Weighted clusters for the spin-1/2 XXZ model on the fluorite net, Δ = 3

Spins 1/2 sit on the infinite fluorite net (eight- and four-coordinated sites). Its 3D cell has three sites (A, B1, B2), and B1(1,0,0) is B1 shifted by (1,0,0) cells. Each cell's eight bonds are equivalent, with J = 1: A–B1, A–B1(1,0,0), A–B1(0,1,0), A–B1(0,0,−1), A–B2, A–B2(0,1,0), A–B2(−1,1,0), A–B2(0,1,1).
H = Σ J (SˣᵢSˣⱼ + SʸᵢSʸⱼ + Δ SᶻᵢSᶻⱼ) counts each bond once, with Δ = 3 and ħ = 1. Bound the ground-state energy per site, e.

Bounds are rounded outwards (lower ones down, upper ones up). Gaps and percentages come from the printed numbers.

Let t be the mean of ⟨SˣSˣ + SʸSʸ⟩ over the bonds and z that of ⟨SᶻSᶻ⟩ over the bonds. Then e = (8/3)t + 8z. One bond splits by its total Sᶻ, with levels −1.25, −0.25, 0.75. Term by term, e ≥ −(8/3) × 1.25 > −3.3334.

Any state bounds e from above. These repeat a unit along the given cell vectors, perhaps with commuting or disjoint gates on top, so that interval arithmetic can evaluate them on the infinite lattice.
optimized unit | repeated by | e ≤
three unentangled spins | (1,0,0) (0,1,0) (0,0,1) | −2 + 10⁻⁶
three spins with 8 commuting gates exp(−iθSᶻSᶻ), one a bond, in local axes | (1,0,0) (0,1,0) (0,0,1) | −2.0438
one 15-site cluster | (1,0,2) (1,−1,−1) (0,2,1) | −2.0244
one 15-site cluster joined by three 4-site and one 3-site gate | (1,0,2) (1,−1,−1) (0,2,1) | −2.0380

For Anderson's cluster bound, spread one cell's total couplings, 8 for t and 24 for z, over the matching terms in a cluster, to make an operator W. Averaged over its symmetry copies, ⟨W⟩ = 3e in the ground state, so e ≥ λ/3 for its lowest eigenvalue λ. The weights can be tuned, and other terms added with weights that cancel over equivalent places, since neither changes that average. These are six of 42 clusters tried with tuned weights, each the best trade-off of bound and simplicity in its size range, except IV, picked as a weaker contrast:
I, B1 with its four neighbours: B1, A, A(−1,0,0), A(0,−1,0), A(0,0,1)
II, A with six of its eight neighbours: A, B1(1,0,0), B1(0,1,0), B1(0,0,−1), B2, B2(−1,1,0), B2(0,1,1)
III, A with its eight neighbours: A, B1, B2, B1(1,0,0), B1(0,1,0), B1(0,0,−1), B2(0,1,0), B2(−1,1,0), B2(0,1,1)
IV, B1 with its four neighbours and six further sites: B1, A, A(−1,0,0), A(0,−1,0), A(0,0,1), B2, B2(−1,0,0), B2(0,0,1), B2(−1,1,0), B2(0,1,1), B2(−1,1,1)
V, A with its eight neighbours and three further sites: A, B1, B2(0,1,0), B1(1,0,0), B1(0,1,0), B1(0,0,−1), B2, B2(−1,1,0), B2(0,1,1), A(−1,0,0), A(0,−1,0), A(0,0,1)
VI, a bond with nine of its ten neighbours and three further sites: A, B1, B2, B2(−1,1,0), B2(0,1,1), A(−1,0,0), A(0,−1,0), A(0,0,1), B1(1,0,0), B1(0,1,0), B1(0,0,−1), A(1,0,0), A(0,1,0), A(0,0,−1)

The table has certified lower bounds on e, with the number of free weights in brackets. The gap is from a row's best bound to the best trial state's energy, relative to that energy's magnitude, 2.0438.
cluster | sites | bonds | equal weights | tuned weights | added pair terms | added four-site terms | gap | seconds
I | 5 | 4 | −2.1415 | none free | none free | none free | 4.8% | <0.1
II | 7 | 6 | −2.0867 | none free | none free | none free | 2.1% | 0.2
III | 9 | 8 | −2.0624 | none free | none free | none free | 0.91% | 0.5
IV | 11 | 16 | −2.1014 | −2.0761 (2) | none free | −2.0761 (3) | 1.6% | 0.9
V | 12 | 14 | −2.1037 | −2.0464 (10) | −2.0457 (28) | not run | 0.093% | 2
VI | 14 | 16 | −2.1672 | −2.0517 (10) | −2.0498 (32) | not run | 0.29% | 15
On V, tuned weights close 96% of the gap from −2.1037 and added pair terms 1.2%. The 9 sites of III beat the 11 of IV by 0.0137.

Number the sites of V from 1 to 12. Each row's terms share its weight evenly.
for | terms | equal weight | mean in a ground state of that W | tuned weight
t | 1–2 | 4/7 | −0.036 | 0.6
t | 1–3 | 4/7 | −0.048 | 0.8
t | 1–4, 1–5, 1–6 | 12/7 | −0.048 | 2.5
t | 1–7, 1–8, 1–9 | 12/7 | −0.041 | 1.9
t | 2–10, 2–11, 2–12 | 12/7 | −0.082 | 1.6
t | 7–11, 8–10, 9–12 | 12/7 | −0.161 | 0.6
z | 1–2 | 12/7 | −0.233 | 14.2
z | 1–3 | 12/7 | −0.243 | 0.2
z | 1–4, 1–5, 1–6 | 36/7 | −0.243 | 0.7
z | 1–7, 1–8, 1–9 | 36/7 | −0.230 | 8.6
z | 2–10, 2–11, 2–12 | 36/7 | −0.230 | 7.5
z | 7–11, 8–10, 9–12 | 36/7 | −0.246 | −7.2
Equal weights let t be −0.161 on 7–11 but −0.036 on the equivalent 1–2. Tuning gives these two terms the weights 0.20 and 0.60, and both means become −0.036 in a mixture of the tuned W's lowest states. For total Sᶻ = 0, 1, 2, 3, 4, W's lowest levels are −6.0281, −6.0812, −6.1393, −6.1244, −6.1245, and no other sector goes below the least of them. With these rounded weights, interval Cholesky factorization proves W ≥ −6.1393, so e ≥ −2.0465. The table's −2.0464 comes from a separate certificate, with the weights tuned to seven decimals.

That optimum still tells apart operators that the lattice makes equivalent. Added terms equalize the set below, the best of up to four tried, using three of the 18 further free weights.
added terms | mean beforehand | weight
Sᶻ₂Sᶻ₄, Sᶻ₂Sᶻ₅, Sᶻ₂Sᶻ₆ | 0.245 | −9.51
Sᶻ₃Sᶻ₉, Sᶻ₃Sᶻ₇, Sᶻ₃Sᶻ₈ | 0.246 | 2.8
Sᶻ₄Sᶻ₅, Sᶻ₄Sᶻ₆, Sᶻ₅Sᶻ₆ | 0.246 | 5.02
Sᶻ₇Sᶻ₉, Sᶻ₇Sᶻ₈, Sᶻ₈Sᶻ₉ | 0.246 | 1.69
The twelve earlier weights are now 0.98, 0.62, 2.42, 1.75, 1.95, 0.28, 8.6, 3.06, 1.38, 10.86, 3.92, −3.82. With this rounding, W ≥ −6.1374, so e ≥ −2.0458, a gain of 0.0007. The table's −2.0457 comes from a separate certificate, with all 28 free weights tuned to seven decimals.

The best lower bound is the table's entry for V with added pair terms, whose certificate isn't printed. So −2.0457 ≤ e ≤ −2.0438. Quantum Monte Carlo on 1536 sites at temperature 1/40 gives an uncertified −2.0446 ± 0.0004.

Retuning cluster V, without added terms, at other values of Δ gives these bounds, beside its uncertified means:
Δ | e ≥ | t | z
0 | −0.7361 | −0.28 | −0.03
1 | −0.8334 | −0.26 | −0.05
2 | −1.4059 | −0.06 | −0.23
4 | −2.7009 | −0.03 | −0.25
5 | −3.3606 | −0.02 | −0.25
7 | −4.6860 | −0.01 | −0.25
Used as a trial state at another Δ, the original ground state has energy e + ((8/3)z)(Δ − 3), which can't be below that row's bound. Since e ≤ −2.0438, Δ = 4 gives z ≥ (−2.7009 + 2.0438)/(8/3) ≥ −0.247 and Δ = 2 gives z ≤ (−1.4059 + 2.0438)/(−8/3) ≤ −0.239.